The vorticity at which a superconducting ring nucleates in a non-uniform field

The linearized Ginzburg–Landau operator H = (−i∇ − A)² acts on the continuum ring 1/3 < r < 1, with ∂ψ/∂r = 0 at r = 1/3 and ∂ψ/∂r = 0 at r = 1. The field is B = −4 + 4r², in the hole too, so A_φ = −2r + r³. Which angular factor e^(imφ) has the lowest level E, and what is E?

Bounds are rounded outwards (lower ones down, upper ones up). Gaps come from the printed numbers.

The enclosed flux is Φ = −2r² + r⁴ quanta, and sector m has the potential (m − Φ)²/r². Since −1 ≤ Φ ≤ −17/81, any m < −1 or m > 0 has a higher potential everywhere than the nearer of those two, and can't be lowest. Put r = 1/3 + (2/3)x and call the radial function f(x). For f > 0 obeying the boundary conditions, a sector's lowest level lies within the range of Hf/f (Barta). When its numerator and denominator are expanded in x^j(1 − x)^(n − j), with n the larger degree, Hf/f is a weighted mean of the ratios of their coefficients. Numerical solutions suggest separating the sectors at 0.8.

m = −1: Hf = [−(6561 + 26244x + 26244x²)f″ − (13122 + 26244x)f′ + (16384 − 32768x − 8192x² + 40960x³ + 1024x⁴ − 20480x⁵ − 2048x⁶ + 4096x⁷ + 1024x⁸)f]/(2916 + 11664x + 11664x²), with f′(1) = 0 and f′(0) = 0.
  f = 8 + 9x² − 23x³ + 32x⁴ − 28x⁵ + 14x⁶ − 3x⁷, f′ = 18x − 69x² + 128x³ − 140x⁴ + 84x⁵ − 21x⁶,
  Hf/f = (6487 − 32657x + 572401x² − 1497354x³ + 776794x⁴ + 2979323x⁵ − 4854591x⁶ + 2357478x⁷ − 334848x⁸ − 1024x⁹ + 157184x¹⁰ − 62464x¹¹ − 24576x¹² + 17408x¹³ + 1024x¹⁴ − 1536x¹⁵)/(11664 + 46656x + 59778x² + 18954x³ − 34992x⁴ + 11664x⁵ + 43740x⁶ − 86022x⁷ + 64152x⁸ − 17496x⁹).
The ratios are 6487/11664 ≈ 0.56, 64648/221616 ≈ 0.29, 796338/1937682 ≈ 0.41, 5923657/10348884 ≈ 0.57, 24423431/37759284 ≈ 0.65, 63196183/99703872 ≈ 0.63, 114599265/196930602 ≈ 0.58, 160071435/296541162 ≈ 0.54, 183621249/343574784 ≈ 0.53, 173498922/306559080 ≈ 0.57, 128004624/209087406 ≈ 0.61, 68574843/107122176 ≈ 0.64, 24833385/39934620 ≈ 0.62, 5662143/10235160 ≈ 0.55, 767637/1614006 ≈ 0.48, 59049/118098 ≈ 0.50, all below 0.8.

m = 0: Hf = [−(6561 + 13122x)f″ − 13122f′ + (1156 + 6392x + 10128x² − 32x³ − 9280x⁴ − 1920x⁵ + 1792x⁶ + 512x⁷)f]/(2916 + 5832x).
  f = 32 − 5x² + 6x³ − 2x⁴, f′ = −10x + 18x² − 8x³,
  Hf/f = (51301 + 115394x − 116404x² + 196928x³ − 155780x⁴ − 6648x⁵ + 41648x⁶ − 14816x⁷ − 960x⁸ + 6016x⁹ − 256x¹⁰ − 512x¹¹)/(46656 + 93312x − 7290x² − 5832x³ + 14580x⁴ − 5832x⁵).
The ratios are 51301/46656 ≈ 1.10, 679705/606528 ≈ 1.12, 3859091/3491910 ≈ 1.11, 12806687/11825838 ≈ 1.08, 28005710/26299404 ≈ 1.06, 42572742/40471164 ≈ 1.05, 45871794/44095752 ≈ 1.04, 34921530/34088040 ≈ 1.02, 18332973/18350388 ≈ 1.00, 6297345/6558084 ≈ 0.96, 1273563/1401138 ≈ 0.91, 115911/135594 ≈ 0.85, all above 0.8.

So the ground state has m = −1. Polynomials fitted to flatten Hf/f about the numerical energies, checked exactly, for it and for m = 0, which lies about 0.449 higher:
degree | E ≥ | E ≤ | m = 0 level ≥ | ≤ | E's gap/splitting | seconds
3 | −0.7 | 3.3 | 0.67 | 1.17 | 8.9 | 0.01
4 | −0.3 | 1.6 | 0.993 | 1.013 | 4.2 | 0.02
6 | 0.43 | 0.69 | 1.0000 | 1.0077 | 0.58 | 0.02
8 | 0.540 | 0.571 | 1.00370 | 1.00434 | 0.069 | 0.03
11 | 0.5542 | 0.5554 | 1.004023 | 1.004040 | 0.0027 | 0.03
15 | 0.5547800 | 0.5547897 | 1.00403154 | 1.00403166 | 2.2e-5 | 0.06
20 | 0.554784798 | 0.554784821 | 1.00403160143 | 1.00403160164 | 5.1e-8 | 0.1

The candidate sectors' lowest levels are about 0.555 (m = −1) and 1.004 (m = 0).

The lowest sector as B is scaled:
factor | m | lower | upper
0.3 | 0 | 0.0904 | 0.0905
0.55 | 0 | 0.3040 | 0.3041
0.85 | −1 | 0.6998 | 0.6999
1 | −1 | 0.5547 | 0.5548
1.1 | −1 | 0.4828 | 0.4829
So E is lower at factor 1 than at 0.85, although the field is stronger.